Testing the correlations of four spins 1

Let Cᵢⱼ = ⟨Sᵢ·Sⱼ⟩, with ħ = 1. Does any state have these values?
  (a) C₁₂ = −0.1, C₁₃ = −1.8, C₁₄ = −0.5, C₂₃ = −0.5, C₂₄ = −1.6, C₃₄ = 0.4
  (b) C₁₂ = 0, C₁₃ = −1.2, C₁₄ = −0.8, C₂₃ = −0.8, C₂₄ = −0.8, C₃₄ = 0
  (c) C₁₂ = 0, C₁₃ = −1.2, C₁₄ = −0.6, C₂₃ = −0.9, C₂₄ = −0.9, C₃₄ = −0.5
  (d) C₁₂ = −0.5, C₁₃ = −0.1, C₁₄ = −0.7, C₂₃ = −1.3, C₂₄ = −0.1, C₃₄ = −0.5

(a) Each lies in a pair's range, [−2, 1]. The total spin S of a group fixes Σ Sᵢ·Sⱼ over its pairs at [S(S+1) − Σ s(s+1)]/2, and two groups with largest spins a ≥ b have a scalar product of at least −b(a + 1). So sums of C have floors, which the tables test on each group of sites.

For three sites, the sum over all pairs is at least (0 − 3·2)/2, at S = 0. The sum from each site in turn to the rest, such as C₁₂ + C₁₃, is at least (−1)·3.
sites | all pairs ≥ −3 | each site with the rest ≥ −3
1 2 3 | −2.4 | −1.9, −0.6, −2.3
1 2 4 | −2.2 | −0.6, −1.7, −2.1
1 3 4 | −1.9 | −2.3, −1.4, −0.1
2 3 4 | −1.7 | −2.1, −0.1, −1.2

For four sites, the sum over all pairs is at least (0 − 4·2)/2, at S = 0. The sum from each site in turn to the rest, such as C₁₂ + C₁₃ + C₁₄, is at least (−1)·4. The three ways of splitting them into two pairs give sums such as C₁₃ + C₁₄ + C₂₃ + C₂₄, of at least (−2)·3.
sites | all pairs ≥ −4 | each site with the rest ≥ −4 | two against two ≥ −6
1 2 3 4 | −4.1 | −2.4, −2.2, −1.9, −1.7 | −4.4, −0.7, −3.1

So no state has them: C₁₂ + C₁₃ + C₁₄ + C₂₃ + C₂₄ + C₃₄ = −0.1 − 1.8 − 0.5 − 0.5 − 1.6 + 0.4 = −4.1 is 2.5% beyond its floor.

(b) Each lies in a pair's range, [−2, 1].

sites | all pairs ≥ −3 | each site with the rest ≥ −3
1 2 3 | −2 | −1.2, −0.8, −2
1 2 4 | −1.6 | −0.8, −0.8, −1.6
1 3 4 | −2 | −2, −1.2, −0.8
2 3 4 | −1.6 | −1.6, −0.8, −0.8

sites | all pairs ≥ −4 | each site with the rest ≥ −4 | two against two ≥ −6
1 2 3 4 | −3.6 | −2, −1.6, −2, −1.6 | −3.6, −1.6, −2

All pass, which alone proves nothing. They belong to the mixture of 40% (1,4)(2,3), 40% (1,3)↑₂↓₄ and 20% (1,3)(2,4), where (i,j) is a singlet and an arrow a fully polarized spin.

(c) Each lies in a pair's range, [−2, 1].

sites | all pairs ≥ −3 | each site with the rest ≥ −3
1 2 3 | −2.1 | −1.2, −0.9, −2.1
1 2 4 | −1.5 | −0.6, −0.9, −1.5
1 3 4 | −2.3 | −1.8, −1.7, −1.1
2 3 4 | −2.3 | −1.8, −1.4, −1.4

sites | all pairs ≥ −4 | each site with the rest ≥ −4 | two against two ≥ −6
1 2 3 4 | −4.1 | −1.8, −1.8, −2.6, −2 | −3.6, −2, −2.6

So no state has them: C₁₂ + C₁₃ + C₁₄ + C₂₃ + C₂₄ + C₃₄ = −1.2 − 0.6 − 0.9 − 0.9 − 0.5 = −4.1 is 2.5% beyond its floor.

(d) Each lies in a pair's range, [−2, 1].

sites | all pairs ≥ −3 | each site with the rest ≥ −3
1 2 3 | −1.9 | −0.6, −1.8, −1.4
1 2 4 | −1.3 | −1.2, −0.6, −0.8
1 3 4 | −1.3 | −0.8, −0.6, −1.2
2 3 4 | −1.9 | −1.4, −1.8, −0.6

sites | all pairs ≥ −4 | each site with the rest ≥ −4 | two against two ≥ −6
1 2 3 4 | −3.2 | −1.3, −1.9, −1.9, −1.3 | −2.2, −3, −1.2

All pass. They belong to the mixture of 60% (2,3)↓₁↑₄, 30% (1,2)(3,4) and 10% ↑₁↑₂↓₃↓₄.